The quadrupole moment Θ_xx of 1,2-oxaborine from energy bounds alone

1,2-Oxaborine, C₄H₅BO, is the planar ring O–BH–CH–CH–CH–CH, numbered 1 to 6 in that order. The ring atoms lie on a circle in the yz plane, with z pointing from its centre to O1 and numbers increasing from +z towards +y, and outside bonds are radial. It has O1–B2 = 1.39, B2–C3 = 1.53, C3–C4 = 1.38, C4–C5 = 1.43, C5–C6 = 1.37, C6–O1 = 1.33, B–H = 1.19 and C–H = 1.09 Å. Ĥ is the Coulomb Hamiltonian of 6 π electrons (36 more are frozen) in 6 orbitals: π₁² π₂² π₃² of Hartree–Fock (RHF) in cc-pVDZ, and the 3 virtual π combinations closest to the STO-3G space. Its rounded integrals define a finite-basis problem, not the continuum one. Energies are in mEh, with totals counted from E(RHF) = −253.974 Eh. The Fock levels are π₁ −606 (66% on O1), π₂ −424 (36% on C4), π₃ −318 (32% on C3), π₄ 184 (30% on C4), π₅ 263 (41% on B2) and π₆ 430 (25% on C3). Percentages are uncertified weights of orbitals on atoms and, below, of vectors in excitations i → a of the RHF determinant (only the largest are listed).

ψ is the lowest of 175 ¹A′ states (in Cs), and A is the quadrupole moment Θ_xx, ½Σq(3x² − r²) over all charges q, about the centre of nuclear charge (in ea₀²). Operators are projected on these states. Enclose ⟨A⟩ in ψ from the concavity of the lowest energy of Ĥ + λA, using a sharp floor under the second level and these trial states, found anew at each λ in fixed orbitals: configuration interaction truncated by excitation rank. Bounds are rounded outwards. Widths are taken from the printed bounds; other table entries, intermediate steps and diagnostics use unrounded values.

As exceptions, the worked example's bounds on ⟨A⟩, its δ, each λ* and ratios quoted in the text come from the printed numbers. The Ritz bound U is rounded up, and Temple's L down.

Shell by shell, RHF gives −14.225 (nuclei and frozen electrons) + 2×2.035 (π₁) + 2×1.720 (π₂) + 2×1.906 (π₃) ≈ −2.90. A's spectrum lies between A₋ = −3.64 and A₊ = 3.79. With ψ as a trial state, the lowest ¹A′ level of Ĥ + λ(A + 2.9) obeys E₀(λ) ≤ E₀(0) + λ(⟨A⟩ + 2.9). So ⟨A⟩ is enclosed by a Ritz bound U ≥ E₀(0) and Temple's L = E − σ²/(β − E) ≤ E₀(±λ), where E and σ are a trial state's mean energy and spread. β is the second level (at λ = 0, 59% π₃ → π₄) rounded down, and is proved by an untimed Cholesky factorization after lifting the lowest state. λ is in mEh per ea₀².

CISDT (120 functions) has U = −51.60. At λ = 100, L = −52.868 − 41.655²/(307 + 52.868) ≈ −57.69, so ⟨A⟩ ≥ −2.9 + (−57.69 + 51.60)/100 ≈ −2.97. At λ = −50, L = −61.158 − 56.977²/(169 + 61.158) ≈ −75.27, so ⟨A⟩ ≤ −2.9 + (−51.60 + 75.27)/50 ≈ −2.42.
λ | E | σ | β | L | ⟨A⟩
−200 | −171.65 | 98.0 | −142 | −495.87 | ≤ −0.67
−100 | −81.22 | 65.5 | 88 | −106.56 | ≤ −2.35
−50 | −61.16 | 57.0 | 169 | −75.27 | ≤ −2.42
−20 | −54.39 | 53.1 | 204 | −65.32 | ≤ −2.21
−10 | −52.84 | 52.0 | 214 | −62.97 | ≤ −1.76
0 | −51.60 | 50.9 | 224 | −61.00 | –
20 | −50.00 | 48.8 | 243 | −58.13 | ≥ −3.23
50 | −49.50 | 45.9 | 268 | −56.15 | ≥ −3.00
100 | −52.87 | 41.7 | 307 | −57.69 | ≥ −2.97
200 | −71.36 | 34.4 | 374 | −74.02 | ≥ −3.02
500 | −181.54 | 23.0 | 527 | −182.29 | ≥ −3.17

Summed over excited states, the uncertified curvature −E₀″(0) is χ = 2×0.268²/278 (59% π₃ → π₄) + 2×0.301²/475 (31% π₂ → π₅) + 2×0.288²/481 (40% π₁ → π₄) + 2×0.306²/551 (22% π₃² → π₄²) + … ≈ 0.00306. If the uncertainty δ = U − L(0) = 9.40 and χ stayed constant, ±λ would give a width of 2δ/λ + χλ, which is least, 0.48, at λ* = √(18.80/0.00306) ≈ 78. Of the actual 0.55, rounding aside, about 51% comes from the errors of L, 40% from curvature and the rest from the error of U. Upper bounds E cannot replace L: doing so at λ = ±5 would claim [−2.7987, −2.7840], and miss the true −2.7798.

For each trial space, trying round λ in a range set by λ*, the excitation gap and A's spread, and with the width in units of 0.123, the distance from RHF's −2.903 to the uncertified true −2.780:
trial | dimension | ms each | δ | λ* | best λ tried | lower | upper | width
RHF | 1 | <0.1 | 190 | 350 | 500, −50 | −3.7 | 2.4 | 50
CISD | 55 | 0.3 | 12 | 89 | 100, −50 | −3.00 | −2.33 | 5.4
CISDT | 120 | 1 | 9.4 | 78 | 100, −50 | −2.97 | −2.42 | 4.5
CISDTQ | 165 | 2 | 0.11 | 8.5 | ±10 | −2.806 | −2.752 | 0.44
CISDTQ5 | 174 | 2 | 0.064 | 6.5 | ±5 | −2.800 | −2.758 | 0.34

From CISDT to CISDTQ5, δ shrinks 150-fold and the width 13-fold. The RHF value, −2.9032, is first excluded by CISDTQ, and CISDTQ5 proves that correlation in this space raises ⟨A⟩ by 0.103 to 0.146 ea₀². ⟨A⟩ is negative, as CISD is the first to prove. Of the uncertified shift, 0.123, changes of occupation (chiefly π₂ −0.049, π₃ −0.075, π₄ +0.069, π₅ +0.043 and π₆ +0.029) supply 0.138. The other −0.015 is off-diagonal, A_pq times the density matrix, with its largest terms from π₁–π₄ (2×0.353×(−0.0254) ≈ −0.018), π₂–π₅ (2×0.144×0.0308 ≈ 0.0089) and π₁–π₆ (2×0.274×(−0.0144) ≈ −0.0079).